The π–π dispersion coefficient between 1,4-dihydropyrazine and 1,3,2-diazaborole

1,4-Dihydropyrazine, C₄H₆N₂, is the planar ring NH–CH–CH–NH–CH–CH, numbered 1 to 6 in that order. The ring atoms lie on a circle in the yz plane, with z pointing from its centre to N1 and numbers increasing from +z towards +y, and outside bonds are radial. Its bonds, and their symmetric copies, are N1–C2 = 1.41, C2–C3 = 1.35, N–H = 1.01 and C–H = 1.09 Å. It is described by 8 π electrons (36 more are frozen) in 6 orbitals: π₁² π₂² π₃² π₄² of Hartree–Fock (RHF) in cc-pVDZ, and the 2 virtual π combinations closest to the STO-3G space.

1,3,2-Diazaborole, C₂H₅BN₂, is the planar ring NH–BH–NH–CH–CH, numbered 1 to 5 in that order. The ring atoms lie on a circle in the yz plane, with z pointing from its centre to B2 and numbers increasing from +z towards +y, and outside bonds are radial. Its bonds, and their symmetric copies, are N1–B2 = 1.43, N3–C4 = 1.39, C4–C5 = 1.37, N–H = 1.01, B–H = 1.19 and C–H = 1.09 Å. It is described by 6 π electrons (30 more are frozen) in 5 orbitals: π₁² π₂² π₃² of Hartree–Fock (RHF) in cc-pVDZ, and the 2 virtual π combinations closest to the STO-3G space.

Each is in the lowest totally symmetric singlet state of its Coulomb Hamiltonian, whose rounded integrals define a finite-basis problem. Let s and ω be the squared transition dipoles along an axis i and the excitation energies of 1,4-dihydropyrazine, s′ and ω′ those of 1,3,2-diazaborole along j, and X_ij = Σss′/(ω + ω′). Bound the dispersion energy −C₆/R⁶ in atomic units from moments of the two spectra. Bounds are rounded outwards. Widths are taken from the printed bounds; other table entries, intermediate steps and diagnostics use unrounded values.

As exceptions, the intervals for C₆, the geometric mean and Tang's rule come from other printed intervals.

In each energy, 1/(ω + ω′) has derivatives of alternating sign. So Gauss's rule from k Lanczos steps (a₁ is the mean ω, b₁ its spread) bounds X from below, and Radau's, with one more line at the gap Δ, from above. The ground states and gaps come from untimed diagonalizations, and are then verified. Each row gives a spectrum's main excitation, its moments, and both rules as strengths at energies (π orbitals give no dipole along x):
spectrum | largest part | Δ | Σs | a₁ | b₁ | Radau, k = 1 | a₂ | Gauss, k = 2
1,4-dihydropyrazine, z | 56% π₄ → π₆ | 0.413 | 4.575 | 0.4724 | 0.0359 | 1.222 at 0.4130, 3.353 at 0.4941 | 0.6188 | 4.341 at 0.4641, 0.233 at 0.6271
1,4-dihydropyrazine, y | 92% π₂ → π₅ | 0.476 | 1.504 | 0.4811 | 0.0488 | 1.488 at 0.4760, 0.017 at 0.9439 | 1.293 | 1.499 at 0.4782, 0.005 at 1.2958
1,3,2-diazaborole, y | 60% π₃ → π₄ | 0.384 | 3.370 | 0.4804 | 0.0648 | 1.049 at 0.3840, 2.321 at 0.5240 | 0.7625 | 3.216 at 0.4662, 0.154 at 0.7766
1,3,2-diazaborole, z | 47% π₃ → π₅ | 0.375 | 2.328 | 0.4628 | 0.0700 | 0.905 at 0.3750, 1.423 at 0.5187 | 0.8928 | 2.271 at 0.4517, 0.057 at 0.9039

The gaps alone give X_zy ≤ 4.575×3.370/(0.413 + 0.384) ≈ 19.4, and the means give X_zy ≥ 4.575×3.370/(0.4724 + 0.4804) ≈ 16.1. The two-line Radau spectra give X_zy ≤ 1.222×1.049/0.7970 + 1.222×2.321/0.9370 + 3.353×1.049/0.8781 + 3.353×2.321/1.0181 ≈ 16.3, and the Gauss ones X_zy ≥ 4.341×3.216/0.9303 + 4.341×0.154/1.2407 + 0.233×3.216/1.0933 + 0.233×0.154/1.4037 ≈ 16.2. Averaged over orientations, C₆ = ⅔(X_zy + X_zz + X_yy + X_yz).
k | Lanczos ms | X_zy | X_zz | X_yy | X_yz | C₆ | width/middle
1 | 0.5 | [16.18, 16.29] | [11.387, 11.473] | [5.271, 5.307] | [3.709, 3.738] | [24.36, 24.54] | 0.74%
2 | 0.8 | [16.2599, 16.2652] | [11.4464, 11.4527] | [5.2979, 5.2997] | [3.7289, 3.7310] | [24.488, 24.500] | 0.049%
3 | 1 | [16.2641, 16.2645] | [11.4519, 11.4523] | [5.29929, 5.29940] | [3.73066, 3.73076] | [24.4973, 24.4980] | 0.0029%

From k = 2, taking only 1,4-dihydropyrazine to k = 3 closes 16% of the unrounded width, and taking only 1,3,2-diazaborole there closes 78%.

At a fixed orientation, the pair of axes along the separation (listed first) counts four times and each transverse pair once. For example:
axes of 1,4-dihydropyrazine | parallel axes of 1,3,2-diazaborole | C₆ | k = 3
x, y, z | x, y, z | X_yy + X_zz | [16.7511, 16.7517]
x, y, z | x, z, y | X_yz + X_zy | [19.9947, 19.9953]
x, y, z | z, x, y | X_zy | [16.2641, 16.2645]
x, y, z | y, x, z | X_zz | [11.4519, 11.4523]
z, x, y | x, y, z | X_yz | [3.73066, 3.73076]
z, x, y | x, z, y | X_yy | [5.29929, 5.29940]
z, x, y | z, x, y | X_yy + 4X_zz | [51.1068, 51.1086]

With up to 14 steps, the like pairs' coefficients are C in [26.026, 26.027] (1,4-dihydropyrazine) and C′ in [23.059, 23.060] (1,3,2-diazaborole). Their geometric mean, [24.497, 24.499], is an upper bound by Cauchy–Schwarz. With the mean polarizabilities α in [8.5815, 8.5816] and α′ in [8.1480, 8.1481], Tang's rule 2CC′/(Cα′/α + C′α/α′) gives [24.496, 24.498], which overlaps the enclosure.